A moment bootstrap for the Kondo lattice model on the simple cubic lattice at n = 1

Spin-½ electrons move on an infinite three-dimensional lattice. Each site i also has a localized spin ½, labelled i′. The bond vectors, in the lattice basis, are (1,0,0), (0,1,0), (0,0,1). Each site has six bonds.

  H = −Σ_bonds t T_ij + Σ_sites J_K S_i·S_i′,

with T_ij = Σ_σ (c†_iσ c_jσ + h.c.), q_i = n_i − 1 and S_i the spin at i. Here t = 1 and J_K = 2. There is n = 1 electron per site, and e is the ground-state energy per site. Which families of operators raise the lower bound on e most?

Bounds on e are rounded outwards (lower ones down, upper ones up). Gaps and percentages come from the rounded bounds.

For any operators O_a, the matrix ⟨O_a† O_b⟩ is positive semidefinite. The expectation values (moments) of a ground state averaged over the symmetries of H, particle–hole included, obey this. So the least energy of all symmetric moments that do, and that have the given density, is a lower bound, which a sum of squares certifies. Sites are named by position, so 100 is the site at (1,0,0). The equation of motion
  [c↑(111), H] = −[c↑(011) + c↑(101) + c↑(110) + c↑(112) + c↑(121) + c↑(211)] + (S(111′)·σ c(111))↑
suggests which O to try, with σ the Pauli matrices.

Positive density matrices on single bonds, kept throughout, give e ≥ −6.0744. At that optimum the amplitudes g = ⟨c†_i↑ c_j↑⟩ around the unprimed orbital of a site have Σg² = 6 × 0.4927² ≈ 1.457, above Pauli's limit ⟨n↑⟩(1 − ⟨n↑⟩) = 0.500 × 0.500 ≈ 0.250. Operators are taken from windows: those of radius 0 to 2, counted in bonds, around the site 000 hold 1, 7 and 25 sites. Taking as O every c_i and c†_i in the largest window gives −3.5652. That optimum has Σg² = 6 × 0.188² ≈ 0.212. The orbital is empty, spin up, spin down or doubly occupied with probabilities 0.053, 0.447, 0.447 and 0.053, for which Cauchy–Schwarz allows 0.447(√0.053 + √0.053)² ≈ 0.095, so no state has these moments. Adding b_iσ = (2n_i,−σ − 1)c_iσ and S_i′ c_i gives −2.5666. With windows of radius 0, 1 and 2 this bound is −6.0744, −2.6977 and −2.5666.

Upper bounds come from trial states. Uncorrelated sites, filled at random so as to minimize just the on-site terms, have energy −1.5. A Fermi sea among frozen local spins (hardly any net spin) gives e ≤ −2.1119. Separate rods holding 1/2 of the bonds, in matrix-product states of bond dimension 50, give e ≤ −1.9827. A gap is the distance from a lower bound to −2.1119, relative to the energy −1.5 + 2.1119 = 0.6119 gained over the uncorrelated sites.

Each round now tries every remaining family and keeps the best. One-site operators fill the window of radius 2, and the others that of radius 1, which has 6 bonds. Here a pair i, j is a bond; a triple i, j, k is any three connected sites; l is two bonds from i. Adjoints and all spin components are included, and an index may be primed. The 3-site ρ is the density matrix of the sites 000 001 010 and 000 001 002. A ground state also has ⟨[H, O]⟩ = 0, which is tried for number-conserving O of low degree whose equation needs no new moments. Trials above a size limit were skipped. Each entry is the rise of the rounded lower bound, in percent of the distance 0.4547 from −2.5666 to the upper bound, and 0 stands for anything under 0.05.
family | new moments at first | round 1 | round 2 | round 3 | round 4 | round 5
{n_i, n_i², S_i S_i′, S_i, c†_i c_j} | 105 | 0 | 0 | 0 | 0 | 0
{c_i c_i, c_i c_j} | 13 | 0 | 0 | 0 | 0 | 0
q_i c_j | 22 | 0 | 0.1 | 0 | 0.1 | 0
S_i c_j | 66 | 0.4 | kept | kept | kept | kept
c†_i c_j c_j | 22 | 0 | 0 | 0 | 0 | 0
S_i S_j | 26 | 0 | 0.2 | 0 | 0 | 0
S_i b_j | 66 | 0.1 | 0.2 | 0.4 | 0.5 | kept
q_i b_j | 22 | 0 | 0 | 0 | 0 | 0
c†_i c_j c_k | 119 | 0 | 0 | 0 | 0 | not tried
c_i c_j c_k | 20 | 0 | 0 | 0 | 0 | 0
c†_i c_l | 21 | 0 | 0 | 0 | 0 | 0
S_i c_l | 120 | 0 | 1.0 | kept | kept | kept
3-site ρ | 774 | 0 | 0.3 | 0.8 | kept | kept
⟨[H, O]⟩ = 0 | 0 | no equations | 0.1 | 0.1 | 0 | 0.1
Once S_i c_j is in, the gain from S_i c_l grows from 0% to 1.0%. Once S_i c_l is in, the gain from 3-site ρ grows from 0.3% to 0.8%.

In the ladder each row adds to those above it. The last columns are some uncertified means at one optimum. Sums and limits use their unrounded values.
added | moments | largest matrix | seconds for this solve alone | lower bound | gap | S_i·S_i′ | T_ij | Σg² | its Cauchy–Schwarz limit
bonds only | 25 | 10 | <0.1 | −6.0744 | 648% | −0.081 | 1.971 | 1.457 | 0.250
c_i | 28 | 25 | <0.1 | −3.5652 | 238% | −0.655 | 0.752 | 0.212 | 0.095
{b_i, S_i′ c_i} | 52 | 75 | <0.1 | −2.5666 | 74% | −0.371 | 0.608 | 0.139 | 0.216
S_i c_j | 118 | 99 | 0.2 | −2.5649 | 74% | −0.364 | 0.612 | 0.141 | 0.219
S_i c_l | 242 | 159 | 0.8 | −2.5602 | 73% | −0.358 | 0.615 | 0.142 | 0.221
3-site ρ | 976 | 159 | 7 | −2.5567 | 73% | −0.356 | 0.615 | 0.142 | 0.221
S_i b_j | 1032 | 183 | 6 | −2.5542 | 72% | −0.353 | 0.616 | 0.142 | 0.224
⟨[H, O]⟩ = 0 | 1032 | 183 | 7 | −2.5536 | 72% | −0.356 | 0.614 | 0.141 | 0.223
all the others at once | 1390 | 309 | 13 | −2.5522 | 72% | −0.360 | 0.611 | 0.140 | 0.224
A spin with six neighbours has Σ_j S_i·S_j ≥ −2. In the row 'bonds only', the unprimed orbital of a site holds a spin with probability 0.514, which allows −1.028, yet the sum is −2.223. The later rows respect this to 0.01 on that orbital.

From the bound −2.5536 after round 5, leaving out {b_i, S_i′ c_i} costs 0.5037; c_i costs 0.1527; S_i c_j costs 0.0105; S_i c_l costs 0.0086; 3-site ρ costs 0.0042; S_i b_j costs 0.0030; ⟨[H, O]⟩ = 0 costs 0.0006.

The gap 0.4403 of the best bound splits among the terms of H by the difference of their uncertified means:
term | coefficient per site | mean in the bound | in the best trial state | part of the gap
S_i·S_i′ | 2 | −0.360 | −0.092 | 0.536
T_ij | −3 | 0.611 | 0.643 | −0.096

Result: −2.5522 ≤ e ≤ −2.1119, a gap of 72%.